Ground state of 6 logarithmic charges on the interval (−1, 1) beside 3 fixed charges

6 classical unit charges move on the interval (−1, 1), with the pair energy −ln|x − x′|. Each also has the energy U(x) = −ln|x + 1| − (3/2) ln|x| − 2 ln|x − 1|, from a charge 1 fixed at −1, a charge 3/2 fixed at 0 and a charge 2 fixed at 1. Find the lowest energy E₀, and how many charges lie on each side of 0.

Bounds, including the cost of any other n, are rounded outwards (lower ones down, upper ones up). Gaps come from the printed bounds.

With the order fixed, and the number n of charges left of 0, every term is convex, so the energy lies above its tangent plane and a stationary point is that sector's minimum. Following Stieltjes, let y = Π(x − x_i). The force on x_i from the other mobile charges is y″/(2y′), and must equal U′ = −1/(x + 1) − (3/2)/x − 2/(x − 1). So (x³ − x)y″ + (9x² + 2x − 3)y′ vanishes at all 6 zeros of y, and is a multiple of y. The leading power fixes the factor as 84x + λ, with λ still free.

Moving 84xy to the left leaves a tridiagonal eigenvalue problem for λ:
1 ↦ −84x
x ↦ −75x² + 2x − 3
x² ↦ −64x³ + 4x² − 8x
x³ ↦ −51x⁴ + 6x³ − 15x²
x⁴ ↦ −36x⁵ + 8x⁴ − 24x³
x⁵ ↦ −19x⁶ + 10x⁵ − 35x⁴
x⁶ ↦ 12x⁶ − 48x⁵
The leading minors of λ minus this matrix, by the three-term recursion, are
λ
λ² − 2λ − 252
λ³ − 6λ² − 844λ + 1008
λ⁴ − 12λ³ − 1768λ² + 7992λ + 235872
λ⁵ − 20λ⁴ − 2896λ³ + 29480λ² + 1204992λ − 3120768
λ⁶ − 30λ⁵ − 3956λ⁴ + 73560λ³ + 3137872λ² − 25240608λ − 265991040
λ⁷ − 42λ⁶ − 4508λ⁵ + 139272λ⁴ + 4896304λ³ − 89780832λ² − 1062056448λ + 6038032896

The last has 7 real roots. Each gives a y with a different n, as isolating its zeros in interval arithmetic shows, so every sector is covered. Σx and E use the unrounded zeros.
λ | Σx | zeros | n | E, at least
−52.098 | −3.374 | −0.95, −0.839, −0.679, −0.489, −0.294, −0.122 | 6 | 25.2699
−31.054 | −2.266 | −0.942, −0.812, −0.626, −0.406, −0.185, 0.704 | 5 | 18.9347
−12.649 | −1.297 | −0.932, −0.779, −0.558, −0.295, 0.491, 0.776 | 4 | 15.8992
4.458 | −0.397 | −0.919, −0.734, −0.46, 0.314, 0.587, 0.815 | 3 | 15.721063
22.656 | 0.561 | −0.897, −0.655, 0.196, 0.425, 0.651, 0.843 | 2 | 18.3601
43.457 | 1.656 | −0.851, 0.128, 0.305, 0.507, 0.701, 0.865 | 1 | 24.1680
67.229 | 2.907 | 0.089, 0.225, 0.393, 0.573, 0.742, 0.884 | 0 | 33.7480
Each sector attains its E, so 15.721063 ≤ E₀ ≤ 15.721064, with n = 3. Any other n costs at least 0.17 more. For n = 3, y ≈ x⁶ + 0.3970x⁵ − 1.272x⁴ − 0.3608x³ + 0.4684x² + 0.06930x − 0.04664.

Cluster bounds, for comparison. Averaging over all subsets of m charges, E is 30/(m(m − 1)) times the mean energy of a subset in the weaker field tU, with t = (m − 1)/5. The same equation gives a subset's minimum. The last column is the gap per pair, relative to the unit coupling.
m | t | best positions | minimum | factor | lower bound | gap
2 | 1/5 | −0.838, 0.674 | 0.22381 | 15 | 3.357 | 82%
3 | 2/5 | −0.896, −0.43, 0.694 | 2.04313 | 5 | 10.215 | 37%
4 | 3/5 | −0.898, −0.551, 0.392, 0.779 | 5.12948 | 5/2 | 12.823 | 19%
5 | 4/5 | −0.92, −0.704, −0.386, 0.452, 0.777 | 9.56253 | 3/2 | 14.343 | 9.2%